From DQG towards DQG+T1+T2, one inequality at a time: borylallene (H₂BCHCCH₂), (4e, 5o)

The model geometry is Cs, with these bond lengths in Å: C1–C2 1.29; C2–C3 1.31; B–C3 1.54; C1–H1, C1–H2 1.08; C3–H3 1.08; B–H4 1.17; B–H5 1.17. Angles: C1–C2–C3 180°, C2–C3–B 121°, H3–C3–B 120°, H4–B–C3 120°, H5–B–C3 120°, H1–C1–C2 122°. Dihedrals: H1–C1–C3–B −89°, C2–C3–B–H4 180°, H5–B–C3–C2 0°, H3–C3–B–H4 0°. H is the Coulomb Hamiltonian of 4 electrons in the 5 natural orbitals of a ¹A′ CASSCF/cc-pVDZ solution, with 12 inner orbitals (11 a′, 1 a″) kept full. This finite model is defined by its integrals in double precision, and its lower bounds say nothing about the continuum.

Orbitals (Cs labels; main atomic weights; outer means beyond the valence shells):
1 (a′): π(C1–C2); C1 2p 54%, C2 2p 45%
2 (a″): π(C2–C3); C3 2p 52%, C2 2p 40%
3 (a′): π*(C1–C2); C2 2p 51%, C1 2p 46%
4 (a″): π*(C2–C3); C2 2p 54%, C3 2p 37%
5 (a″): partly outer

The determinant Φ with occupations |22000⟩ lies at −141.1329 hartree. E is H's lowest singlet eigenvalue, in millihartree (mEh) from there, and −E will be called the correlation energy. Starting from the DQG lower bound, how much does each short violated inequality of type T1 or T2 buy?

Energy bounds are rounded outwards (lower ones down, upper ones up). The gaps and percentages that follow come from the printed numbers.

⟨H⟩ is linear in the one- and two-electron density matrices (the moments), so its minimum under conditions that every state obeys is a lower bound, here certified in interval arithmetic. The minimizing moments are called the optimum. With annihilators a, occupations n = a†a and their total N, ⟨B†B⟩ ≥ 0 for any linear combination B of monomials aa (D), a†a† (Q) or a†a (G). For aaa (T1) or a†aa (T2), the three-electron terms cancel in ⟨B†B + BB†⟩ ≥ 0. The moments are spin-invariant, and obey the sum rules ⟨X(N − 4)⟩ = ⟨XS_z⟩ = 0 for X = 1 or a†a.

Full CI (28 ¹A′ functions) gives a state Ψ with the leading weights |22000⟩ 0.932, |20020⟩ 0.031, |02200⟩ 0.030, |11101⟩ 0.0021, |11110⟩ 0.0020, |20002⟩ 0.0017 and occupations 1.933, 1.928, 0.067, 0.066, 0.006. Ψ proves E ≤ −55.6351 and is numerically exact, so a lower bound's gap to that is its own slack. DQG gives E ≥ −57.189, a gap of 2.8% of the correlation energy, and DQG+T1+T2 gives E ≥ −55.6595 (0.044%, in 0.1 s). Each step below finds a few monomials that expose a violation in the last optimum, imposes the condition on all their combinations (a small block of its matrix), and minimizes again. Progress is given as a share of the way from DQG to DQG+T1+T2. Moments are uncertified, and those of the DQG optimum include the occupations 1.930, 1.926, 0.069, 0.069, 0.007.

Step 1. The optimum violates T2 on orbitals 1 [π(C1–C2)], 2 [π(C2–C3)], 3 [π*(C1–C2)] and 4 [π*(C2–C3)]. Take B₁ = a†₄↓a₃↑a₂↓ and B₂ = a†₄↓a₄↑a₁↓ (braces are anticommutators).
rounded mean of | Ψ | DQG
{B₁†, B₁} = n₂↓n₃↑(1−n₄↓) + (1−n₂↓)(1−n₃↑)n₄↓ = n₄↓ + n₂↓n₃↑ − n₂↓n₄↓ − n₃↑n₄↓ | 0.0617 | 0.0567
{B₂†, B₂} = n₁↓n₄↑(1−n₄↓) + (1−n₁↓)(1−n₄↑)n₄↓ | 0.0008 | 0.0000
{B₁†, B₂} = [(1−n₄↓) + n₄↓]a†₂↓a†₃↑a₄↑a₁↓ = a†₂↓a†₃↑a₄↑a₁↓ | −0.0068 | −0.0117
In the last column B₂ has a mean square of about zero, which by Cauchy–Schwarz leaves no room for such a cross term. For B = B₁ + 4B₂, ⟨B†B + BB†⟩ = 0.0567 + 16×0.0000 − 8×0.0117 = −0.0369, against 0.0201 in Ψ. Then E ≥ −57.036, up by 0.153, and 10% of the way.

Step 2. The optimum violates T2 on orbitals 1 [π(C1–C2)], 2 [π(C2–C3)], 3 [π*(C1–C2)] and 4 [π*(C2–C3)]. Take B₁ = a†₄↓a₃↑a₂↑ and B₂ = a†₃↓a₃↑a₁↑.
rounded mean of | Ψ | after step 1
{B₁†, B₁} = n₂↑n₃↑(1−n₄↓) + (1−n₂↑)(1−n₃↑)n₄↓ = n₄↓ + n₂↑n₃↑ − n₂↑n₄↓ − n₃↑n₄↓ | 0.0617 | 0.0583
{B₂†, B₂} = n₁↑n₃↑(1−n₃↓) + (1−n₁↑)(1−n₃↑)n₃↓ | 0.0008 | 0.0002
{B₁†, B₂} = −[n₃↑ + (1−n₃↑)]a†₂↑a†₃↓a₄↓a₁↑ = −a†₂↑a†₃↓a₄↓a₁↑ | 0.0068 | 0.0117
In the last column the cross term's size exceeds the Cauchy–Schwarz limit √(0.0583×0.0002) = 0.0034. For B = B₁ − 4B₂, ⟨B†B + BB†⟩ = 0.0583 + 16×0.0002 − 8×0.0117 = −0.0321, against 0.0201 in Ψ. Then E ≥ −56.697, up by 0.339, and 32% of the way.

Step 3. The optimum violates T2 on orbitals 1 [π(C1–C2)], 2 [π(C2–C3)], 3 [π*(C1–C2)] and 4 [π*(C2–C3)]. Take B₁ = a†₄↓a₃↑a₂↑ and B₂ = a†₄↓a₄↑a₁↑.
rounded mean of | Ψ | after step 2
{B₁†, B₁} = n₂↑n₃↑(1−n₄↓) + (1−n₂↑)(1−n₃↑)n₄↓ = n₄↓ + n₂↑n₃↑ − n₂↑n₄↓ − n₃↑n₄↓ | 0.0617 | 0.0588
{B₂†, B₂} = n₁↑n₄↑(1−n₄↓) + (1−n₁↑)(1−n₄↑)n₄↓ | 0.0012 | 0.0007
{B₁†, B₂} = [(1−n₄↓) + n₄↓]a†₂↑a†₃↑a₄↑a₁↑ = a†₂↑a†₃↑a₄↑a₁↑ | −0.0083 | −0.0102
In the last column the cross term's size exceeds the Cauchy–Schwarz limit √(0.0588×0.0007) = 0.0064. For B = B₁ + 4B₂, ⟨B†B + BB†⟩ = 0.0588 + 16×0.0007 − 8×0.0102 = −0.0116, against 0.0145 in Ψ. Then E ≥ −56.586, up by 0.111, and 39% of the way.

Step 4. The optimum violates T1 on orbitals 1 [π(C1–C2)], 2 [π(C2–C3)], 3 [π*(C1–C2)] and 4 [π*(C2–C3)]. Take B₁ = a₄↑a₃↑a₂↓ and B₂ = a₃↑a₁↓a₁↑.
rounded mean of | Ψ | after step 3
{B₁†, B₁} = n₂↓n₃↑n₄↑ + (1−n₂↓)(1−n₃↑)(1−n₄↑) = 1 − n₂↓ − n₃↑ − n₄↑ + n₂↓n₃↑ + n₂↓n₄↑ + n₃↑n₄↑ | 0.0023 | 0.0007
{B₂†, B₂} = n₁↑n₁↓n₃↑ + (1−n₁↑)(1−n₁↓)(1−n₃↑) | 0.0001 | 0.0004
{B₁†, B₂} = −[n₃↑ + (1−n₃↑)]a†₂↓a†₄↑a₁↓a₁↑ = −a†₂↓a†₄↑a₁↓a₁↑ | 0.0000 | −0.0016
In the last column the cross term's size exceeds the Cauchy–Schwarz limit √(0.0007×0.0004) = 0.0005. For B = B₁ + B₂, ⟨B†B + BB†⟩ = 0.0007 + 0.0004 − 2×0.0016 = −0.0021, against 0.0024 in Ψ. Then E ≥ −56.563, up by 0.023, and 41% of the way.

Step 5. The optimum violates T2 on orbitals 1 [π(C1–C2)], 2 [π(C2–C3)], 3 [π*(C1–C2)] and 4 [π*(C2–C3)]. Take B₁ = a†₄↓a₃↓a₃↑ and B₂ = a†₂↑a₃↑a₁↑.
rounded mean of | Ψ | after step 4
{B₁†, B₁} = n₃↑n₃↓(1−n₄↓) + (1−n₃↑)(1−n₃↓)n₄↓ = n₄↓ + n₃↑n₃↓ − n₃↑n₄↓ − n₃↓n₄↓ | 0.0613 | 0.0613
{B₂†, B₂} = n₁↑(1−n₂↑)n₃↑ + (1−n₁↑)n₂↑(1−n₃↑) | 0.0008 | 0.0007
{B₁†, B₂} = −[n₃↑ + (1−n₃↑)]a†₂↑a†₃↓a₄↓a₁↑ = −a†₂↑a†₃↓a₄↓a₁↑ | 0.0068 | 0.0086
In the last column the cross term's size exceeds the Cauchy–Schwarz limit √(0.0613×0.0007) = 0.0066. For B = B₁ − 5B₂, ⟨B†B + BB†⟩ = 0.0613 + 25×0.0007 − 10×0.0086 = −0.0072, against 0.0133 in Ψ. Then E ≥ −56.490, up by 0.073, and 46% of the way.

Step 6. The optimum violates T2 on orbitals 1 [π(C1–C2)], 3 [π*(C1–C2)] and 4 [π*(C2–C3)]. Take B₁ = a†₃↓a₄↑a₁↑ and B₂ = a†₄↓a₃↑a₁↑.
rounded mean of | Ψ | after step 5
{B₁†, B₁} = n₁↑(1−n₃↓)n₄↑ + (1−n₁↑)n₃↓(1−n₄↑) = n₃↓ − n₁↑n₃↓ + n₁↑n₄↑ − n₃↓n₄↑ | 0.0613 | 0.0605
{B₂†, B₂} = n₁↑n₃↑(1−n₄↓) + (1−n₁↑)(1−n₃↑)n₄↓ | 0.0001 | 0.0001
{B₁†, B₂} = −[n₁↑ + (1−n₁↑)]a†₄↑a†₄↓a₃↓a₃↑ = −a†₄↑a†₄↓a₃↓a₃↑ | −0.0021 | −0.0064
In the last column the cross term's size exceeds the Cauchy–Schwarz limit √(0.0605×0.0001) = 0.0025. For B = B₁ + 6B₂, ⟨B†B + BB†⟩ = 0.0605 + 36×0.0001 − 12×0.0064 = −0.0127, against 0.0397 in Ψ. Then E ≥ −56.455, up by 0.035, and 48% of the way.

Step 7. The optimum violates T2 on orbitals 1 [π(C1–C2)], 2 [π(C2–C3)], 3 [π*(C1–C2)] and 5 [partly outer]. Take B₁ = a†₅↓a₁↓a₁↑, B₂ = a†₅↓a₃↓a₃↑ and B₃ = a†₂↓a₃↓a₁↑.
rounded mean of | Ψ | after step 6
{B₁†, B₁} = n₁↑n₁↓(1−n₅↓) + (1−n₁↑)(1−n₁↓)n₅↓ = n₅↓ + n₁↑n₁↓ − n₁↑n₅↓ − n₁↓n₅↓ | 0.9629 | 0.9639
{B₂†, B₂} = n₃↑n₃↓(1−n₅↓) + (1−n₃↑)(1−n₃↓)n₅↓ | 0.0329 | 0.0313
{B₃†, B₃} = n₁↑(1−n₂↓)n₃↓ + (1−n₁↑)n₂↓(1−n₃↓) | 0.0011 | 0.0006
{B₁†, B₂} = [(1−n₅↓) + n₅↓]a†₁↑a†₁↓a₃↓a₃↑ = a†₁↑a†₁↓a₃↓a₃↑ | −0.1736 | −0.1744
{B₁†, B₃} = −[n₁↑ + (1−n₁↑)]a†₁↓a†₂↓a₅↓a₃↓ = −a†₁↓a†₂↓a₅↓a₃↓ | −0.0214 | −0.0206
{B₂†, B₃} = [n₃↓ + (1−n₃↓)]a†₂↓a†₃↑a₅↓a₁↑ = a†₂↓a†₃↑a₅↓a₁↑ | 0.0047 | 0.0046
For B = B₁ + 6B₂ − 5B₃, the last column gives ⟨B†B + BB†⟩ = 0.9639 + 36×0.0313 + 25×0.0006 − 12×0.1744 + 10×0.0206 − 60×0.0046 = −0.0571, against 0.0236 in Ψ. Then E ≥ −56.423, up by 0.032, and 50% of the way.

Step 8. The optimum violates T2 on orbitals 1 [π(C1–C2)], 2 [π(C2–C3)], 3 [π*(C1–C2)], 4 [π*(C2–C3)] and 5 [partly outer]. Take B₁ = a†₃↓a₅↑a₃↑, B₂ = a†₃↓a₄↑a₃↑ and B₃ = a†₂↓a₃↑a₁↑.
rounded mean of | Ψ | after step 7
{B₁†, B₁} = n₃↑(1−n₃↓)n₅↑ + (1−n₃↑)n₃↓(1−n₅↑) = n₃↓ − n₃↑n₃↓ + n₃↑n₅↑ − n₃↓n₅↑ | 0.0020 | 0.0019
{B₂†, B₂} = n₃↑(1−n₃↓)n₄↑ + (1−n₃↑)n₃↓(1−n₄↑) | 0.0011 | 0.0013
{B₃†, B₃} = n₁↑(1−n₂↓)n₃↑ + (1−n₁↑)n₂↓(1−n₃↑) | 0.0001 | 0.0002
{B₁†, B₂} = [n₃↑(1−n₃↓) − (1−n₃↑)n₃↓]a†₅↑a₄↑ = (n₃↑ − n₃↓)a†₅↑a₄↑ | 0.0005 | 0.0008
{B₁†, B₃} = −[n₃↑ + (1−n₃↑)]a†₂↓a†₅↑a₃↓a₁↑ = −a†₂↓a†₅↑a₃↓a₁↑ | 0.0001 | 0.0007
{B₂†, B₃} = −[n₃↑ + (1−n₃↑)]a†₂↓a†₄↑a₃↓a₁↑ = −a†₂↓a†₄↑a₃↓a₁↑ | −0.0001 | −0.0007
For B = B₁ − B₂ − 2B₃, the last column gives ⟨B†B + BB†⟩ = 0.0019 + 0.0013 + 4×0.0002 − 2×0.0008 − 4×0.0007 − 4×0.0007 = −0.0032, against 0.0017 in Ψ. Then E ≥ −56.415, up by 0.008, and 51% of the way.

Some later steps, taken in the same way:
step | type | the block's lowest eigenvalue | E ≥ | of the way | gap over −E
10 | T2 | −0.00024 | −56.385 | 53% | 1.3%
15 | T2 | −0.00040 | −56.336 | 56% | 1.3%
20 | T1 | −0.00019 | −56.280 | 59% | 1.2%
30 | T2 | −0.00014 | −56.180 | 66% | 0.98%
40 | T2 | −0.000071 | −56.135 | 69% | 0.90%

At step 10, withdrawing the block of step 1, 2, 3, 4, 5, 6, 7 or 8 would cost 0.015, 0.070, under 0.001, under 0.001, 0.028, 0.013, 0.038 or 0.006 mEh. After step 40, the whole matrices still have an eigenvalue of −0.00053 in T1 and −0.0011 in T2.